Barta's bound for the Heisenberg model on a 16-site fragment of the honeycomb lattice

For 16 spins 1/2, H = Σ Sᵢ·Sⱼ over 17 bonds: 1–2, 2–5, 3–4, 3–6, 4–7, 5–6, 6–8, 7–9, 8–9, 8–11, 9–12, 10–11, 10–13, 11–14, 12–15, 13–16, 14–15. Bound the lowest energy E with total Sᶻ = 1, and the step from E to the lowest energy with Sᶻ = 2.

Bounds are rounded outwards (lower ones down, upper ones up) unless marked “about”. Errors and the step's range come from the printed bounds.

Rotating the sublattice {2,4,6,9,11,13,15} by π about z (Marshall) makes every exchange element −1/2, so E ≥ min Hψ/ψ for any ψ > 0 on the 11,440 configurations with 7 spins down. By Lieb–Mattis the ground state has spin (9 − 7)/2 = 1, so E is its energy. If a counts antiparallel bonds, ψ = 1 has Hψ/ψ = 4.25 − a. As a is at most 17 and averages 17×2×7×9/(16×15) = 357/40, −12.75 ≤ E ≤ −4.675.

Take ψ = tᵃ with t = 1.36. Exchanging an antiparallel bond's spins adds −½t^(the change in a) to the diagonal energy. The worst configuration at each a:
a | configurations | down spins of the worst | Hψ/ψ
17 | 1 | {2,4,6,9,11,13,15} | −4.25 − ½(2t⁻¹ + 6t⁻² + 6t⁻³ + 3t⁻⁴) ≥ −8.239
16 | 2 | {1,4,6,9,11,13,15} | −3.75 − ½(t + 2t⁻¹ + 5t⁻² + 5t⁻³ + 3t⁻⁴) ≥ −7.950
15 | 15 | {2,3,7,8,12,13,14} | −3.25 − ½(2 + 4t⁻¹ + 6t⁻² + 2t⁻³ + t⁻⁴) ≥ −7.887
14 | 88 | {2,4,6,8,12,13,14} | −2.75 − ½(4 + 6t⁻¹ + 4t⁻²) ≥ −8.038
13 | 287 | {2,4,6,8,9,13,15} | −2.25 − ½(t⁴ + 2 + 6t⁻¹ + 4t⁻²) ≥ −8.248
12 | 716 | {1,4,6,8,9,13,15} | −1.75 − ½(t⁴ + 2t + 2 + 4t⁻¹ + 3t⁻²) ≥ −8.103
11 | 1373 | {1,4,6,8,11,15,16} | −1.25 − ½(t⁴ + 4t + 2 + 2t⁻¹ + 2t⁻²) ≥ −7.957
10 | 1976 | {1,3,6,8,9,13,15} | −0.75 − ½(t⁴ + t³ + t² + 2t + 2 + 2t⁻¹ + t⁻²) ≥ −8.009
9 | 2211 | {2,4,8…12} | −0.25 − ½(t⁴ + t³ + 2t² + t + 2 + t⁻¹ + t⁻²) ≥ −7.386
8 | 1982 | {1,3,6,8,9,12,13} | 0.25 − ½(t⁴ + 2t³ + 2t² + t + 1 + t⁻¹) ≥ −7.374
7 | 1499 | {2,4,5,7,10,11,14} | 0.75 − ½(t⁴ + 2t³ + 3t² + t) ≥ −6.931
6 | 844 | {1,2,7…11} | 1.25 − ½(t⁴ + 2t³ + 3t²) ≥ −5.751
5 | 331 | {3…7,14,15} | 1.75 − ½(t⁴ + 2t³ + 2t²) ≥ −4.326
4 | 100 | {1,2,5…9} | 2.25 − ½(t⁴ + 2t³ + t²) ≥ −2.901
3 | 13 | {3,4,7,9,12,14,15} | 2.75 − ½(t⁴ + 2t³) ≥ −1.476
2 | 2 | {1…7} | 3.25 − ½(t⁴ + t³) ≥ 0.281
So E ≥ −8.248. Raising t worsens the row a = 13, and lowering it a = 17. Numerically, those values of a hold 18% and 10% of the true state's weight.

For comparison, H is the sum of the stars of 2 and 3 bonds around {2,4,6,9,11,13,15}, with the minima −(2 + 2)/4 and −(3 + 2)/4, so E ≥ −4×1 − 3×1.25 = −7.75.

The eigenvector certifies −7.17916 ≤ E ≤ −7.17915. Barta's and Rayleigh's bounds, each optimized, with parameters counted after symmetry and errors relative to that upper end:
  tᵃ (1 parameter): −8.246 (15%) and −6.675 (7.0%)
  a factor per bond and site (17 parameters, 0.2 s): −7.670 (6.8%) and −6.884 (4.1%)
  + pairs at distance 2 (29 parameters, 0.6 s): −7.558 (5.3%) and −7.066 (1.6%)
  + all pairs (63 parameters, 2 s): −7.394 (3.0%) and −7.149 (0.42%)
Rayleigh's best t is about 1.662, and at its unrounded value Barta's bound is about −12.6.

With 6 spins down, such functions give [−6.694, −6.43]. So by them alone the step lies between −6.694 + 7.149 = 0.455 and −6.43 + 7.394 = 0.964. That sector's eigenvector certifies [−6.44615, −6.44614], and the two eigenvectors narrow the difference to [0.733, 0.73302].